A wire network of four cells at flux 1/10 per square

1 2 · ·
3 2 2 4

Equal digits mark the unit squares of one cell, and thin wires follow the cells' outlines. With f = 1/10 flux quanta per square, bound the lowest eigenvalue λ of (−i d/ds − a)², where a is the vector potential along a wire and junctions are Kirchhoff. In a superconductor, λ sets the Little–Parks shift of Tc.

Bounds are rounded outwards (lower ones down, upper ones up). Percentages come from the printed bounds.

From the picture's lower left corner, the junctions are at A(1, 2), B(0, 1), C(1, 1), D(3, 1), E(1, 0), F(3, 0). A ring of length P whose flux is δ from an integer costs at least (2πδ/P)². Share out each wire's kinetic energy among rings:

cells enclosed | wires | P | flux | level | share | share×level ≥
1 | AB AC BC | 4 | 1/10 | π²/400 | 1/4 | 0.0061
2 | AC AD CE DF EF | 8 | 3/10 | 9π²/1600 | 1/4 | 0.0138
3 | BC BE CE | 4 | 1/10 | π²/400 | 1/4 | 0.0061
4 | DF DF′ | 4 | 1/10 | π²/400 | 1/2 | 0.0123
1, 3 | AB AC BE CE | 6 | 1/5 | π²/225 | 1/4 | 0.0109
1, 2, 3 | AB AD BE DF EF | 10 | 1/2 | π²/100 | 1/4 | 0.0246
1, 2, 4 | AB AD BC CE DF′ EF | 12 | 1/2 | π²/144 | 1/4 | 0.0171
2, 3, 4 | AC AD BC BE DF′ EF | 12 | 1/2 | π²/144 | 1/4 | 0.0171

No wire's shares may exceed 1 in all, and each wire collects share×level from every ring through it. The phase θ is for later.

wire | cells beside it | ℓ | θ = 2πf∫x dy | share used | cost per probability
AB | 1 | 2 | 0 | 1 | 0.0061 + 0.0109 + 0.0246 + 0.0171 = 0.0587
AC | 1, 2 | 1 | −π/5 | 1 | 0.0061 + 0.0138 + 0.0109 + 0.0171 = 0.0479
AD | 2 | 3 | −2π/5 | 1 | 0.0138 + 0.0246 + 0.0171 + 0.0171 = 0.0726
BC | 1, 3 | 1 | 0 | 1 | 0.0061 + 0.0061 + 0.0171 + 0.0171 = 0.0464
BE | 3 | 2 | 0 | 1 | 0.0061 + 0.0109 + 0.0246 + 0.0171 = 0.0587
CE | 2, 3 | 1 | −π/5 | 1 | 0.0138 + 0.0061 + 0.0109 + 0.0171 = 0.0479
DF | 2, 4 | 1 | −3π/5 | 1 | 0.0138 + 0.0123 + 0.0246 = 0.0507
DF′ | 4 | 3 | −4π/5 | 1 | 0.0123 + 0.0171 + 0.0171 = 0.0465
EF | 2 | 2 | 0 | 1 | 0.0138 + 0.0246 + 0.0171 + 0.0171 = 0.0726

The cheapest wire bounds the whole, so λ ≥ 0.0464, set by BC. From above, London's trial state has constant modulus. If its phase winds (0, 0, 0, 0) times around the cells, its loop currents 2πj obey Kirchhoff's equations, with lengths as resistances and winding − flux as the source:

4j₁ − j₂ − j₃ = −1/10
−j₁ + 8j₂ − j₃ − j₄ = −3/10
−j₁ − j₂ + 4j₃ = −1/10
−j₂ + 4j₄ = −1/10

Thus j = (−44, −47, −44, −33)/850, and Σj×(right side) = 131/4250. Times 4π², over the total length 16, this gives λ ≤ 0.07606. The windings (0, 1, 0, 0) give the next-lowest value, 0.1516.

Solving on each wire gives an exact count. The levels below k² number Σ⌊kℓ/π⌋ plus the negative pivots of the Hermitian matrix with diagonal Σ cot kℓ and off-diagonals −Σexp(iθ)/sin kℓ.

Here every kℓ is below π, so only the pivots count.

k | pivots, A to F | count
0.2738 | 6.13, 6.24, 4.93, 4.83, 1.22, 0.00070 | 0
0.2739 | 6.13, 6.24, 4.93, 4.83, 1.22, −0.0024 | 1

The count gives 0.074966 ≤ λ ≤ 0.075022. The rings reach 62% of that upper bound, and London's exceeds it by 1.4%.

The three methods at this and other fields:

flux f | rings' bound, best shares | λ | London's bound | windings
1/12 | 0.0336 | 0.0523 to 0.0524 | 0.0529 | (0, 0, 0, 0)
1/10 | 0.0479 | 0.074966 to 0.075022 | 0.0761 | (0, 0, 0, 0)
1/6 | 0.0518 | 0.100 to 0.101 | 0.105 | (0, 1, 0, 0)
1/4 | 0.0593 | 0.127 to 0.128 | 0.142 | (0, 1, 0, 0)
1/3 | 0.0438 | 0.203 to 0.204 | 0.284 | (0, 1, 0, 0)
5/12 | 0.0644 | 0.267 to 0.268 | 0.397 | (0, 1, 1, 0)
1/2 | 0.132 | 0.314 to 0.315 | 0.450 | (0, 2, 1, 0)